Young-diagram inequalities for the SU(4) zigzag ladder with unequal legs

For each n ∈ ℤ, the sites aₙ and bₙ have four states (colours), P swaps two sites, and

H = Σₙ [4 [P(aₙ, bₙ) + P(bₙ, aₙ₊₁)] + P(aₙ, aₙ₊₁) + 6 P(bₙ, bₙ₊₁)].

Bound the ground-state energy per cell, e, in exact rationals.

Bounds and percentage ranges are rounded outwards (lower ends down, upper ends up), but values after ≈ are rounded to the nearest. The gap and percentages come from the printed bounds.

Averaged over n, let x = ⟨P(aₙ, bₙ) + P(bₙ, aₙ₊₁)⟩/2, y = ⟨P(aₙ, aₙ₊₁)⟩ and z = ⟨P(bₙ, bₙ₊₁)⟩, so that e = 8x + y + 6z. A block here is two groups of sites, with one coupling inside each and one between them. The sum P(A) of all swaps in a group equals Σ(column − row) over the boxes of its Young diagram, which has at most four rows and is written by row lengths. The swaps across are P(A; B) = P(A ∪ B) − P(A) − P(B), and α⊗β → γ gives the diagrams of A, B and A ∪ B. A block's lowest level, averaged over its images under the lattice's symmetries, is a linear inequality on the means, and a linear program combines these.

Single bonds give x ≥ −1, y ≥ −1 and z ≥ −1, so e ≥ −8 − 1 − 6 = −15. Such blocks of three or four gain nothing in x, y and z alone.

Blocks of up to five sites:
- P(a₁, b₁, b₂, a₃; a₂) is least for [211]⊗[1] → [2111], at −5 + 2 = −3, so x + y ≥ −3/2 (the last optimum had −2).
- 2P(a₁, a₂; b₁) − P(a₁, a₂) is least for [11]⊗[1] → [111], at 2(−3 + 1) − (−1) = −3, tied with [2]⊗[1] → [21], so 4x − y ≥ −3.
- P(b₁, a₂, a₃, b₃; b₂) is least for [211]⊗[1] → [2111], at −5 + 2 = −3, so x + z ≥ −3/2 (was −2).
Then e = (6/5)(x + y) + (1/5)(4x − y) + 6(x + z) ≥ −9/5 − 3/5 − 9 = −57/5 = −11.4. An optimal point is x = −9/10, y = −3/5, z = −3/5. Such blocks of six gain nothing in x, y and z alone.

Bring in the uncoupled p = ⟨P(aₙ, bₙ₊₁) + P(bₙ, aₙ₊₂)⟩/2, which must cancel in the end:
- P(a₁, b₁, a₃, b₃; a₂, b₂) is least for [211]⊗[2] → [2211], at −5 + 2 − 1 = −4, tied with [22]⊗[11] → [2211], [22]⊗[2] → [222] and [31]⊗[11] → [3111], so x + y + z + p ≥ −2.
- 2P(a₁, b₂; b₁) − P(a₁, b₂) is least for [11]⊗[1] → [111], at 2(−3 + 1) − (−1) = −3, tied with [2]⊗[1] → [21], so 2x + 2z − p ≥ −3.
Then e = (1/2)(4x − y) + (3/2)(x + y + z + p) + (3/2)(x + z) + (3/2)(2x + 2z − p) ≥ −3/2 − 3 − 9/4 − 9/2 = −45/4 = −11.25. An optimal point is x = −7/8, y = −1/2, z = −5/8, p = 0.

Bring in the uncoupled q = ⟨P(aₙ, aₙ₊₂)⟩, r = ⟨P(bₙ, bₙ₊₂)⟩ and t = ⟨P(aₙ, bₙ₊₂) + P(bₙ, aₙ₊₃)⟩/2, which must cancel in the end:
- 4P(a₁, b₁, b₂, a₃; a₂) − P(a₁, b₁, b₂, a₃) is least for [211]⊗[1] → [2111], at 4(−5 + 2) − (−2) = −10, tied with [31]⊗[1] → [311] and [4]⊗[1] → [41], so 6x + 8y − z − 2p − q ≥ −10.
- 2P(b₁, a₂, b₂, a₃; a₁, b₃) + 3P(b₁, a₂, b₂, a₃) is least for [1111]⊗[11] → [2211], at 2(−5 + 6 + 1) + 3×(−6) = −14, tied with [1111]⊗[2] → [3111] and [211]⊗[2] → [2211], so 13x + 5y + 5z + 7p + 2q + 2r ≥ −14.
- 3P(a₁, a₃, b₃; b₁, a₂, b₂) + P(a₁, a₃, b₃) + 3P(b₁, a₂, b₂) is least for [21]⊗[111] → [2211], at 3(−5 − 0 + 3) + 0 + 3×(−3) = −15, tied with [21]⊗[21] → [2211] and [3]⊗[111] → [3111], so 13x + 6y + 6z + 9p + q + 3r + t ≥ −15.
- 4P(b₁, a₂, a₃, b₃; b₂) − P(b₁, a₂, a₃, b₃) is least for [211]⊗[1] → [2111], at 4(−5 + 2) − (−2) = −10, tied with [31]⊗[1] → [311] and [4]⊗[1] → [41], so 6x − y + 8z − 2p − r ≥ −10.
- −2P(a₃, b₃; a₁) + P(a₃, b₃) is least for [11]⊗[1] → [21], at −2(0 + 1) + (−1) = −3, tied with [2]⊗[1] → [3], so x − 2q − 2t ≥ −3.
Then e = (177/701)(4x − y) + (60/701)(6x + 8y − z − 2p − q) + (30/701)(13x + 5y + 5z + 7p + 2q + 2r) + (308/2103)(13x + 6y + 6z + 9p + q + 3r + t) + (368/701)(6x − y + 8z − 2p − r) + (278/701)(2x + 2z − p) + (154/2103)(x − 2q − 2t) ≥ −531/701 − 600/701 − 420/701 − 1540/701 − 3680/701 − 834/701 − 154/701 = −7759/701 ≈ −11.0685. An optimal point is x = −1861/2103, y = −1135/2103, z = −403/701, p = 169/2103, q = 1655/2103, r = 989/2103, t = 569/2103.

All two-group blocks of up to six among seven consecutive sites (ordered a₁, b₁, a₂, …), with 9 unknowns, stay at −7759/701. The uncoupled p, q, r and t were picked with hindsight, by trying subsets of the means in this program's certificate.

From above, take products of antisymmetrized blocks. A swap is −1 inside one, and between blocks its mean is the chance of equal colours. Periods of 1, 2, 3 and 4 cells were searched.
- Single sites, repeated every two cells: give colour 1 to a₁, colour 2 to b₁, colour 3 to a₂ and colour 4 to b₂. Then x = 0, y = 0 and z = 0, so e ≤ 0.
- Pairs, repeated every two cells: antisymmetrize a₁b₁ in colours {1, 2} and a₂b₂ in colours {3, 4}. Then x = (−2×1 + 2×0)/4 = −1/2, y = 0 and z = 0, so e ≤ −4.
- Up to four sites, repeated every two cells: antisymmetrize a₁b₁a₂b₂ in a singlet. Then x = (−3×1 + 1/4)/4 = −11/16, y = (−1 + 1/4)/2 = −3/8 and z = (−1 + 1/4)/2 = −3/8, so e ≤ −65/8 = −8.125.

Numerically, weighted clusters of 8 sites certify e ≥ −10.315 (3 s), and a matrix-product state of bond dimension 32 certifies e ≤ −9.362 (3 s). The gap between the rational bounds −7759/701 and −65/8 is 2.943, about 22% of the best upper bound's depth below the infinite-temperature energy of 3.75. By the numerical bounds, the rational lower bound's own error is 25 to 58% of that gap.

The matrix-product state has x = −0.786, y = −0.278, z = −0.467, p = 0.170, q = 0.366, r = 0.371 and t = 0.212 (uncertified).

With coupling J on the z bonds, e = 8x + y + Jz. Leaving out the uncoupled pairs, the inequalities above give:

J | optimal x, y, z | e ≥
0 to 7 | −9/10, −3/5, −3/5 | −39/5 − (3/5)J
7 to 16 | −1/2, −1, −1 | −5 − J